Sturmian bounds for H₇⁶⁺ as a piece of the body-centred cubic lattice

Nuclei 1–7, each of charge 1, are fixed at (0,1,0), (1,0,1), (1,2,1), (2,1,0), (2,1,2), (3,0,1) and (3,2,1), in units of 2/√3. An electron in ℝ³, at distances r₁, …, r₇ from them, has H = −½Δ − 1/r₁ − … − 1/r₇ in atomic units. We enclose its ground energy E.

Bounds are rounded outwards (lower ones down, upper ones up), and the ratios Mv/v up for E's lower bound and down for its upper one. Gaps and percentages of −E come from the printed bounds.

The point group Cs makes the sites within {2,3} and {6,7} equivalent. The table gives the distances Rᵢⱼ, the potential of the other charges Zⱼ, and ⟨H⟩ (rounded up) in each nucleus's own 1s orbital. Distances, overlaps and matrices are shown rounded, but used unrounded.
site | to 1 | to 2 | to 3 | to 4 | to 5 | to 6 | to 7 | Σ Zⱼ/Rᵢⱼ | 1s energy
1 | 0 | 2 | 2 | 2.31 | 3.27 | 3.83 | 3.83 | 2.26 | −2.68
2 | 2 | 0 | 2.31 | 2 | 2 | 2.31 | 3.27 | 2.67 | −3.05
4 | 2.31 | 2 | 2 | 0 | 2.31 | 2 | 2 | 2.87 | −3.22
5 | 3.27 | 2 | 2 | 2.31 | 0 | 2 | 2 | 2.74 | −3.11
6 | 3.83 | 2.31 | 3.27 | 2 | 2 | 0 | 2.31 | 2.43 | −2.84
Site 4 gives E ≤ −3.22, and merging all 7 units of charge gives E ≥ −24.5.

In the inner product of −½Δ + k²/2, k/rᵢ = Σₙ Pᵢₙ/n, where Pᵢₙ projects on the n² Sturmians of shell n about site i (hydrogen orbitals, all with exponent k). So H ≥ −k²/2 exactly when K = Σ ZᵢPᵢₙ/n is at most k (Birman–Schwinger). Past shell N, replacing 1/n by 1/(N+1) raises K and gives a lower bound on E, while replacing it by 0 gives an upper bound. As Σₙ Pᵢₙ = 1, either leaves a finite matrix.

For N = 1, K ≤ 3.5 + ½Σ ZᵢPᵢ₁, and that sum's nonzero eigenvalues are those of Mᵢⱼ = S(Rᵢⱼ)Zⱼ, with the overlap S(R) = (1+kR)e^(−kR). For a positive v, the top one lies between the least and greatest (Mv)ᵢ/vᵢ (Collatz–Wielandt). At k = 4.1, S(2) = 0.0025, S(2.31) = 0.00081 and the rest are under 0.0005. With v = 1 the greatest ratio is 1.012. So K ≤ 3.5 + 1.012/2 ≤ 4.1, and E ≥ −8.405.
For the upper bound, K ≥ Σ ZᵢPᵢ₁. At k = 1.65, S(2) = 0.159, S(2.31) = 0.106, S(3.27) = 0.029 and S(3.83) = 0.013. Here are M, with its columns summed over equivalent sites, and a v:
M | 1 | 2,3 | 4 | 5 | 6,7 | v | Mv/v
1 | 1 | 0.317 | 0.106 | 0.029 | 0.026 | 4 | 1.738
2 | 0.159 | 1.106 | 0.159 | 0.159 | 0.136 | 6 | 1.668
4 | 0.106 | 0.317 | 1 | 0.106 | 0.317 | 7 | 1.650
5 | 0.029 | 0.317 | 0.106 | 1 | 0.317 | 6 | 1.725
6 | 0.013 | 0.136 | 0.159 | 0.159 | 1.106 | 5 | 1.692
So K reaches 1.650 ≥ 1.65, and E ≤ −1.36125.

More shells, with k tuned, give these bounds in interval arithmetic. Only functions invariant under Cs are needed, as the ground state is positive.
N | functions | tail 7/(N+1) | lower | upper | gap/(−E) | time
1 | 5 | 7/2 | −8.03 | −1.38 | 180% | 40 ms
2 | 22 | 7/3 | −4.69 | −2.24 | 66% | 40 ms
3 | 58 | 7/4 | −3.89 | −3.02 | 23% | 40 ms
4 | 120 | 7/5 | −3.76 | −3.49 | 7.3% | 50 ms
6 | 350 | 1 | −3.719 | −3.684 | 0.95% | 0.2 s
8 | 768 | 7/9 | −3.712 | −3.697 | 0.41% | 0.7 s
11 | 1870 | 7/12 | −3.7086 | −3.7033 | 0.14% | 4.8 s
From N = 6 to 11 the gap falls like N^−3.1. The upper bound passes site 4's −3.22 by N = 4. An uncertified Ritz calculation in 337 Gaussians gives −3.7066.

A cut only misprices the weight beyond it. Here, uncertified, are the N = 11 trial state's weights ⟨Pᵢₙ⟩ in percent, the Gaussians' ⟨1/rᵢ⟩ = −∂E/∂Zᵢ, and the same derivative of the N = 2 lower bound.
site | n=1 | 2 | 3 | 4 | 5 | 6 | n>6 | ⟨1/rᵢ⟩ | at N=2
1 | 1.9 | 8.1 | 22.5 | 33.0 | 23.0 | 7.6 | 3.9 | 0.449 | 1.02
2 | 10.5 | 23.7 | 34.5 | 24.0 | 5.0 | 0.6 | 1.7 | 0.659 | 1.21
4 | 19.7 | 32.5 | 31.5 | 13.3 | 1.0 | 0.7 | 1.3 | 0.806 | 1.35
5 | 13.4 | 27.1 | 34.0 | 19.9 | 3.3 | 0.7 | 1.6 | 0.709 | 1.29
6 | 4.7 | 15.2 | 31.5 | 31.9 | 12.3 | 1.9 | 2.5 | 0.542 | 1.10
So ⟨−½Δ⟩ ≈ −3.707 + 0.449 + 2×0.659 + 0.806 + 0.709 + 2×0.542 ≈ 0.66. Cutting only some sites from 8 shells to 2 drops the lower bound from −3.712 to −3.939 for {6,7} (6.1% of −E), −3.862 for {1} (4.1%), −3.845 for {2,3} (3.6%), −3.763 for {5} (1.4%) and −3.745 for {4} (0.89%).

Changing the charge of {4}, at N = 8:
charge | E
0.25 | [−3.199, −3.184]
0.5 | [−3.355, −3.340]
0.75 | [−3.524, −3.509]
1 | [−3.712, −3.697]
1.25 | [−3.934, −3.914]
1.5 | [−4.209, −4.175]
E is concave in it, with slope −⟨1/r₄⟩. So the chords from 1 to 0.75 and 1.25 prove 0.69 ≤ ⟨1/r₄⟩ ≤ 0.948.